A moment bootstrap for the Kondo–Hubbard model on the square lattice at n = 1/3

Spin-½ electrons move on an infinite two-dimensional lattice. Each site i also has a localized spin ½, labelled i′. The bond vectors, in the lattice basis, are (1,0), (0,1). Each site has four bonds.

  H = −Σ_bonds t T_ij + Σ_sites [U d_i + J_K S_i·S_i′],

with T_ij = Σ_σ (c†_iσ c_jσ + h.c.), n_i = n_i↑ + n_i↓, d_i = n_i↑ n_i↓ and S_i the spin at i. Here t = 1, U = 5 and J_K = 6. There are n = 1/3 electrons per site, and e is the ground-state energy per site. Which families of operators raise the lower bound on e most?

Bounds on e are rounded outwards (lower ones down, upper ones up). Gaps and percentages come from the rounded bounds.

For any operators O_a, the matrix ⟨O_a† O_b⟩ is positive semidefinite. The expectation values (moments) of a ground state averaged over the symmetries of H obey this. So the least energy of all symmetric moments that do, and that have the given density, is a lower bound, which a sum of squares certifies. Sites are named by position, so 10 is the site at (1,0). The equation of motion
  [c↑(11), H] = −[c↑(01) + c↑(10) + c↑(12) + c↑(21)] + 5 n↓(11) c↑(11) + 3(S(11′)·σ c(11))↑
suggests which O to try, with σ the Pauli matrices.

Positive density matrices on single bonds, kept throughout, give e ≥ −2.5276. At that optimum the amplitudes g = ⟨c†_i↑ c_j↑⟩ around the unprimed orbital of a site have Σg² = 4 × 0.151² ≈ 0.091, within Pauli's limit ⟨n↑⟩(1 − ⟨n↑⟩) = 0.167 × 0.833 ≈ 0.139. Operators are taken from windows: those of radius 0 to 2, counted in bonds, around the sites 00 01 hold 2, 8 and 18 sites. Taking as O every c_i and c†_i in the largest window gives −2.4915. That optimum has Σg² = 4 × 0.135² ≈ 0.073. The orbital is empty, spin up, spin down or doubly occupied with probabilities 0.667, 0.1665, 0.1665 and 0, for which Cauchy–Schwarz allows 0.1665(√0.667 + √0)² ≈ 0.111. Adding b_iσ = (2n_i,−σ − 1)c_iσ and S_i′ c_i gives −2.1430. With windows of radius 0, 1 and 2 this bound is −2.5276, −2.1716 and −2.1430.

Upper bounds come from trial states. Uncorrelated sites, filled at random so as to minimize just the on-site terms, have energy −1.5. A Fermi sea among frozen local spins (a net spin of 0.33 per site) gives e ≤ −1.2500. Separate strips holding 4/5 of the bonds, in matrix-product states of bond dimension 120, give e ≤ −1.9352. A gap is the distance from a lower bound to −1.9352, relative to the energy −1.5 + 1.9352 = 0.4352 gained over the uncorrelated sites.

Each round now tries every remaining family and keeps the best. One-site operators fill the window of radius 2, and the others that of radius 1, which has 9 bonds. Here a pair i, j is a bond; a triple i, j, k is any three connected sites; l is two bonds from i; ñ_i = n_i − 1. Adjoints and all spin components are included, and an index may be primed. A ground state also has ⟨[H, O]⟩ = 0, which is tried for number-conserving O of low degree whose equation needs no new moments. Trials above a size limit were skipped. Each entry is the rise of the rounded lower bound, in percent of the distance 0.2078 from −2.1430 to the upper bound, and 0 stands for anything under 0.05.
family | new moments at first | round 1 | round 2 | round 3 | round 4 | round 5
{n_i, n_i², S_i S_i′, S_i, c†_i c_j} | 189 | 0 | 0 | 0 | 0.4 | 0.3
{c_i c_i, c_i c_j} | 33 | 0 | 0 | 0 | 0 | 0
ñ_i c_j | 76 | 3.7 | 1.3 | 1.5 | 1.2 | kept
S_i c_j | 265 | 14.9 | kept | kept | kept | kept
c†_i c_j c_j | 76 | 0.2 | 2.2 | kept | kept | kept
S_i S_j | 168 | 0 | 0 | 0 | 0 | 0
ñ_i ñ_j | 9 | 0 | 0 | 0 | 0 | 0
ñ_i b_j | 76 | 3.7 | 0.7 | 1.1 | 0.6 | not tried
c†_i c_j c_k | 816 | 0.2 | 0.9 | not tried | not tried | not tried
c_i c_j c_k | 136 | 0 | 0 | 0 | 0 | 0
c†_i c_l | 53 | 0 | 0 | 0 | 0 | 0
S_i c_l | 499 | 0.7 | 2.1 | 2.4 | kept | kept
⟨[H, O]⟩ = 0 | 0 | no equations | 0 | 0 | 0 | 0.2
Once S_i c_j is in, the gain from c†_i c_j c_j grows from 0.2% to 2.2%. Once S_i c_j is in, the gain from S_i c_l grows from 0.7% to 2.1%. Most of what ñ_i b_j offered in round 1 is also supplied by S_i c_j.

In the ladder each row adds to those above it. The last columns are some uncertified means at one optimum. Sums and limits use their unrounded values.
added | moments | largest matrix | seconds for this solve alone | lower bound | gap | S_i·S_i′ | T_ij | Σg² | its Cauchy–Schwarz limit
bonds only | 36 | 10 | <0.1 | −2.5276 | 136% | −0.220 | 0.603 | 0.091 | 0.111
c_i | 46 | 18 | <0.1 | −2.4915 | 128% | −0.236 | 0.539 | 0.073 | 0.111
{b_i, S_i′ c_i} | 106 | 54 | 0.1 | −2.1430 | 48% | −0.241 | 0.347 | 0.030 | 0.113
S_i c_j | 371 | 90 | 0.7 | −2.1121 | 41% | −0.238 | 0.344 | 0.030 | 0.112
c†_i c_j c_j | 487 | 108 | 1 | −2.1076 | 40% | −0.237 | 0.342 | 0.029 | 0.113
S_i c_l | 1188 | 156 | 9 | −2.1026 | 38% | −0.237 | 0.341 | 0.029 | 0.114
ñ_i c_j | 1387 | 174 | 10 | −2.1002 | 38% | −0.236 | 0.341 | 0.029 | 0.114
{n_i, n_i², S_i S_i′, S_i, c†_i c_j} | 1534 | 174 | 11 | −2.0996 | 38% | −0.236 | 0.341 | 0.029 | 0.114

From the bound −2.0996 after round 5, leaving out {b_i, S_i′ c_i} costs 0.1208; c_i costs 0.0667; S_i c_j costs 0.0313; c†_i c_j c_j costs 0.0049; S_i c_l costs 0.0048; ñ_i c_j costs 0.0022; {n_i, n_i², S_i S_i′, S_i, c†_i c_j} costs 0.0006.

The gap 0.1644 of the best bound splits among the terms of H by the difference of their uncertified means:
term | coefficient per site | mean in the bound | in the best trial state | part of the gap
S_i·S_i′ | 6 | −0.2363 | −0.2373 | −0.0060
d_i | 5 | 0.0002 | 0.0005 | 0.0015
T_ij | −2 | 0.3414 | 0.2569 | 0.1690
These approximate parts add up to 0.1645.

Result: −2.0996 ≤ e ≤ −1.9352, a gap of 38%.